Quantum Max Cut on a trivalent cage of 2 triangles and 6 pentagons, with weights

On 12 qubits, hᵢⱼ = (1 − SWAPᵢⱼ)/2 projects on a singlet. Bound the top eigenvalue λ of Σ w hᵢⱼ over the 18 edges:
w = 3 on 3–4, 10–12, 11–12
w = 2 on 1–2, 1–6, 2–8, 4–5, 4–9, 5–6, 5–11, 7–12, 8–9, 9–10
w = 1 on 1–3, 2–3, 6–7, 7–8, 10–11

Bounds are rounded outwards (lower ones down, upper ones up). Percentages come from the printed bounds, and the share of λ that the matching achieves is rounded down.

Any state's score bounds λ from below. A maximum cut, {1,3,5,8,9,12} | {2,4,6,7,10,11}, misses 1–3, 6–7, 8–9, 10–11, and scores 29/2 as a product state. Singlets on the matching 1–2, 3–4, 5–11, 6–7, 8–9, 10–12 leave 1/4 on the other edges, and score 13 + 21/4 = 18.25.

From above, a star of d edges has Σh ≤ (d+1)/2, so the positive parts of 2⟨h⟩ − 1 form a fractional matching. Its dual, yᵢ + yⱼ ≥ w with y = 2 on {3,12} and 1 on {1,2,4,5,6,8,9,10,11} (0 elsewhere), gives λ ≤ (34 + 13)/2 = 23.5.

Squares of Hermitian operators are nonnegative, and expand by h² = h and {hᵢⱼ, hᵢₖ} = (hᵢⱼ + hᵢₖ − hⱼₖ)/2. Images are under (1 2)(5 9)(6 8)(10 11).
  (5 − 3(h₁,₂ + h₁,₆) − 2h₁,₃)² = 25 − 13.5(h₁,₂ + h₁,₆) − 10h₁,₃ − 3(h₂,₃ + h₃,₆) − 4.5h₂,₆, weight 6, 2 images
  (7 − 5h₃,₄ − 2(h₄,₅ + h₄,₉))² = 49 − 35h₃,₄ − 17(h₄,₅ + h₄,₉) − 5(h₃,₅ + h₃,₉) − 2h₅,₉, weight 7
  (9 − 2h₄,₅ − 4h₅,₆ − 6h₅,₁₁)² = 81 − 22h₄,₅ − 40h₅,₆ − 54h₅,₁₁ − 4h₄,₆ − 6h₄,₁₁ − 12h₆,₁₁, weight 2, 2 images
  (2 − (h₁,₆ + h₅,₆ + h₆,₇))² = 4 − 2(h₁,₆ + h₅,₆ + h₆,₇) − 0.5(h₁,₅ + h₁,₇ + h₅,₇), weight 41, 2 images
  (4 − 3h₅,₁₁ − 2h₁₁,₁₂)² = 16 − 12h₅,₁₁ − 9h₁₁,₁₂ − 3h₅,₁₂, weight 4, 2 images
  (2 − (h₇,₁₂ + h₁₀,₁₂ + h₁₁,₁₂))² = 4 − 2(h₇,₁₂ + h₁₀,₁₂ + h₁₁,₁₂) − 0.5(h₇,₁₀ + h₇,₁₁ + h₁₀,₁₁), weight 81
  (3 − 2(h₁₀,₁₁ + h₁₀,₁₂ + h₁₁,₁₂))² = 9 − 6(h₁₀,₁₁ + h₁₀,₁₂ + h₁₁,₁₂), weight 8
The weighted sum is ≥ 0, with constant 2×6×25 + 7×49 + 2×2×81 + 2×41×4 + 2×4×16 + 81×4 + 8×9 = 1819. Dropping non-edges, each coefficient of −h should reach 82w:
  1–2: 2×6×13.5 = 162, short by 2
  1–3, 2–3: 6×10 + 6×3 = 78, short by 4 each
  1–6, 2–8: 6×13.5 + 41×2 = 163, short by 1 each
  3–4: 7×35 = 245, short by 1
  4–5, 4–9: 7×17 + 2×22 = 163, short by 1 each
  5–6, 8–9: 2×40 + 41×2 = 162, short by 2 each
  5–11, 9–10: 2×54 + 4×12 = 156, short by 8 each
  6–7, 7–8: 41×2 = 82
  7–12: 81×2 = 162, short by 2
  10–11: 81×0.5 + 8×6 = 88.5
  10–12, 11–12: 4×9 + 81×2 + 8×6 = 246
Since h ≤ 1, λ ≤ (1819 + 37)/82 < 22.6342.

Diagonalization certifies 20.2718 ≤ λ ≤ 20.2719. Measured from the lower end, the stars are 16% off and these squares 12%. At level k of a hierarchy, a semidefinite program finds the best sum of squares of degree-k polynomials in Paulis or swaps:
  Pauli level 1 (38 moments): λ ≤ 27.6590, 36% off
  swap level 1 (803 moments, 0.3 s): λ ≤ 21.0137, 3.7% off
  Pauli level 2 (803 moments, 0.7 s): λ ≤ 20.4679, 0.97% off

Uncertified ⟨h⟩ at swap level 1 (in brackets, the top eigenstate), for one edge of each symmetry class: 0.62 (0.56) on 1–2, 0.38 (0.29) on 1–3, 0.75 (0.85) on 1–6, 0.84 (0.90) on 3–4, 0.50 (0.44) on 4–5, 0.59 (0.45) on 5–6, 0.75 (0.81) on 5–11, 0.48 (0.30) on 6–7, 0.61 (0.77) on 7–12, 0.18 (0.22) on 10–11, 0.63 (0.55) on 10–12. The relaxation puts 17.595 on the 55 pairs within {1…6,8…12}, where a total spin ≥ 1/2 allows (11 − 1)(11 + 3)/8 = 17.5. That constraint alone gives 20.9981, closing 2% of the gap.

Total spin 6 scores 0. For each lower total spin S, the top eigenvalue, and its bound from swap level 1 with ⟨hS²⟩ = S(S+1)⟨h⟩ imposed:
  S = 5, irrep [11,1], dimension 12 − 1 = 11: 5.886; bound 5.902
  S = 4, irrep [10,2], dimension 66 − 12 = 54: 11.100; bound 11.408
  S = 3, irrep [9,3], dimension 220 − 66 = 154: 15.090; bound 15.821
  S = 2, irrep [8,4], dimension 495 − 220 = 275: 18.048; bound 18.875
  S = 1, irrep [7,5], dimension 792 − 495 = 297: 19.701; bound 20.575
  S = 0, irrep [6,6], dimension 924 − 792 = 132: 20.272; bound 20.956
Only S = 0 and 1 have bounds reaching λ.

By the printed squares alone, the matching achieves 18.25/22.6342 ≥ 80.6% of λ.